How many s, p, d, f and g electrons does the thorium atom have?

The thorium atom has 90 electrons and a fixed nucleus, with H = Σᵢ(−½∇ᵢ² − 90/rᵢ) + W (continuum, nonrelativistic, atomic units), where W sums 1/rᵢⱼ over 4005 pairs. Let n count the electrons with orbital angular momentum l. Bound ⟨n⟩ in an exact ground state, of energy E.

Bounds are rounded outwards (lower ones down, upper ones up). The gap and percentages come from the printed numbers.

The Hartree–Fock determinant [Rn] 5f² 6d 7s ⁵K gives E ≤ −24359. So for any number t, a lower bound L on H + tn gives, in the ground state, t⟨n⟩ ≥ L − E ≥ L + 24359. Smearing the 90 electrons to Gaussians of width s lowers their repulsion, and their difference from a screening charge (charges q shaped like exp(−r²/a²)) has a positive Coulomb energy. Dropping that square gives Onsager's inequality W ≥ Σᵢu(rᵢ) − D, with u(r) = maxₛ[Σq erf(r/√(a² + s²))/r − 1/(√(2π)s)] and D = ΣΣqq′/√(π(a² + a′²)). That leaves independent electrons, whose lowest levels we add up. At t = 0, (q, a) = (3.9, 0.024), (16.3, 0.091), (39, 0.29), (28.8, 0.98) gives D ≤ 9467.25 (the unrounded sum of self-energies near 253, 1165, 2092, 338 and cross terms near 762, 590, 129, 2360, 538, 1240). At a few radii, with one term for each Gaussian and the smeared electron's self-energy last, adding the terms as rounded:

r | best s | u(r) | screened charge 90 − ru
0.01 | 0.012 | 157 + 200 + 152 + 33 − 33 = 509 | 84.9
0.03 | 0.017 | 111 + 192 + 151 + 33 − 23 = 464 | 76.1
0.1 | 0.036 | 39.0 + 138.8 + 144.9 + 33.0 − 11.1 = 344.6 | 55.5
0.3 | 0.085 | 13.0 + 54.3 + 109.2 + 32.0 − 4.7 = 203.8 | 28.9
1 | 0.31 | 3.90 + 16.30 + 38.97 + 23.94 − 1.29 = 81.82 | 8.2
3 | 1.2 | 1.30 + 5.43 + 12.99 + 9.54 − 0.33 = 28.93 | 3.2
10 | 4.2 | 0.390 + 1.629 + 3.897 + 2.877 − 0.095 = 8.698 | 3.0

Lower bounds on the filled levels of −½∇² − 90/r + u are 1s² −3557.16, 2s² −618.80, 2p⁶ −600.09, 3s² −156.25, 3p⁶ −146.67, 3d¹⁰ −128.31, 4s² −39.35, 4p⁶ −34.89, 4d¹⁰ −26.48, 4f¹⁴ −14.82, 5s² −8.75, 5p⁶ −7.01, 5d¹⁰ −3.94, 6s² −1.53, 6p⁶ −1.11, 6d⁴ −0.58, so E ≥ −15299.40 − 9467.25 ≥ −24767. That gap, 408 or 1.7% of the upper bound's size, gets divided by t, so t can't be small, while a large t distorts the atom.

The term tn shifts every level of one l by t, so t > 0 bounds the count from below and t < 0 from above. Each time the screening is refitted and the levels are refilled. An l that the determinant leaves empty is only lowered. The table has the best t tried from a round series, and, if that gives information, a smaller and a larger one.

l | t | L | count
s | 100 | −24069 | ≥ 2.9
s | 200 | −23550 | ≥ 4.0
s | 500 | −22350 | ≥ 4.0
s | −20 | −25288 | ≤ 46.5
s | −50 | −26475 | ≤ 42.4
s | −100 | −29139 | ≤ 47.8
p | 70 | −23661 | ≥ 9.9
p | 150 | −22701 | ≥ 11.0
p | 300 | −21737 | ≥ 8.7
p | −20 | −25613 | ≤ 62.7
p | −50 | −27230 | ≤ 57.5
p | −100 | −30628 | ≤ 62.7
d | 70 | −23713 | ≥ 9.2
d | 150 | −22926 | ≥ 9.5
d | 300 | −22833 | ≥ 5.0
d | −15 | −25426 | ≤ 71.2
d | −30 | −26205 | ≤ 61.6
d | −70 | −28739 | ≤ 62.6
f | 3000 | −24446 | ≥ −0.1 (no information)
f | −20 | −25519 | ≤ 58.0
f | −50 | −26960 | ≤ 52.1
f | −100 | −29995 | ≤ 56.4
g | −15 | −25030 | ≤ 44.8
g | −30 | −25504 | ≤ 38.2
g | −70 | −27403 | ≤ 43.5

With the s levels lowered by 50, (q, a) = (4.5, 0.026), (18.1, 0.1), (33.8, 0.31), (23.7, 4.9) gives D ≤ 7001.56 and, per electron, the lower bounds 1s² −3646.84, 2s² −708.32, 2p⁶ −639.49, 3s² −244.54, 3p⁶ −185.05, 3d¹⁰ −167.05, 4s² −123.51, 5s² −85.66, 6s² −70.18, 4p⁶ −69.10, 7s² −62.23, 4d¹⁰ −60.89, 8s² −57.67, 9s² −54.88, 10s² −53.15, 11s² −52.07, 12s² −51.42, 13s² −51.04, 14s² −50.80, 15s² −50.63, 16s² −50.52, 17s² −50.43, 18s² −50.37, 19s² −50.32, 20s² −50.28, 21s² −50.24, 22s² −50.21, 23s² −50.19, 24s² −50.17, 25s² −50.16, 26s² −50.14, so H + tn ≥ −19473.18 − 7001.56 ≥ −26475. Compared with t = 0, the filling has 2 more in 7s, 2 more in 8s, 2 more in 9s, 2 more in 10s, 2 more in 11s, 2 more in 12s, 2 more in 13s, 2 more in 14s, 2 more in 15s, 2 more in 16s, 2 more in 17s, 2 more in 18s, 2 more in 19s, 2 more in 20s, 2 more in 21s, 2 more in 22s, 2 more in 23s, 2 more in 24s, 2 more in 25s and 2 more in 26s, with 14 fewer in 4f, 6 fewer in 5p, 10 fewer in 5d, 6 fewer in 6p and 4 fewer in 6d. Hence the s count is ≤ (−26475 + 24359)/(−50) ≤ 42.4.

With the d levels raised by 150, (q, a) = (5.2, 0.028), (17.7, 0.11), (31.9, 0.32), (32.5, 1.1) gives D ≤ 8335.37 and, per electron, the lower bounds 1s² −3585.49, 2s² −645.08, 2p⁶ −626.63, 3s² −176.14, 3p⁶ −166.99, 4s² −52.44, 4p⁶ −48.09, 4f¹⁴ −28.90, 5s² −15.04, 5p⁶ −13.10, 5f¹⁴ −5.09, 6s² −3.48, 6p⁶ −2.76, 7s² −1.02, 7p⁶ −0.84, 6f¹² −0.56, so H + tn ≥ −14590.42 − 8335.37 ≥ −22926. Compared with t = 0, the filling has 14 more in 5f, 12 more in 6f, 2 more in 7s and 6 more in 7p, with 10 fewer in 3d, 10 fewer in 4d, 10 fewer in 5d and 4 fewer in 6d. Hence the d count is ≥ (−22926 + 24359)/150 ≥ 9.5.

With the f levels lowered by 50, (q, a) = (5.4, 0.029), (21.9, 0.12), (30.8, 0.35), (28.9, 1.6) gives D ≤ 8125.89 and, per electron, the lower bounds 1s² −3584.68, 2s² −643.26, 2p⁶ −624.70, 3s² −177.19, 3p⁶ −167.75, 3d¹⁰ −150.02, 4f¹⁴ −82.93, 5f¹⁴ −59.79, 4s² −56.94, 4p⁶ −52.54, 6f¹⁴ −52.40, 7f¹² −50.62, so H + tn ≥ −18833.40 − 8125.89 ≥ −26960. Compared with t = 0, the filling has 14 more in 5f, 14 more in 6f and 12 more in 7f, with 10 fewer in 4d, 2 fewer in 5s, 6 fewer in 5p, 10 fewer in 5d, 2 fewer in 6s, 6 fewer in 6p and 4 fewer in 6d. Hence the f count is ≤ (−26960 + 24359)/(−50) ≤ 52.1.

Taking the best rows, and that each count lies between 0 and 90:

l | determinant | certified
s | 2 + 2 + 2 + 2 + 2 + 2 + 1 | 4.0 to 42.4
p | 6 + 6 + 6 + 6 + 6 | 11.0 to 57.5
d | 10 + 10 + 10 + 1 | 9.5 to 61.6
f | 14 + 2 | 0.0 to 52.1
g | 0 | 0.0 to 38.2

The lower bounds account for 24.5 of the 90 electrons, or 27%. The table shows a positive mean count for s, p and d, and leaves that open for f and g.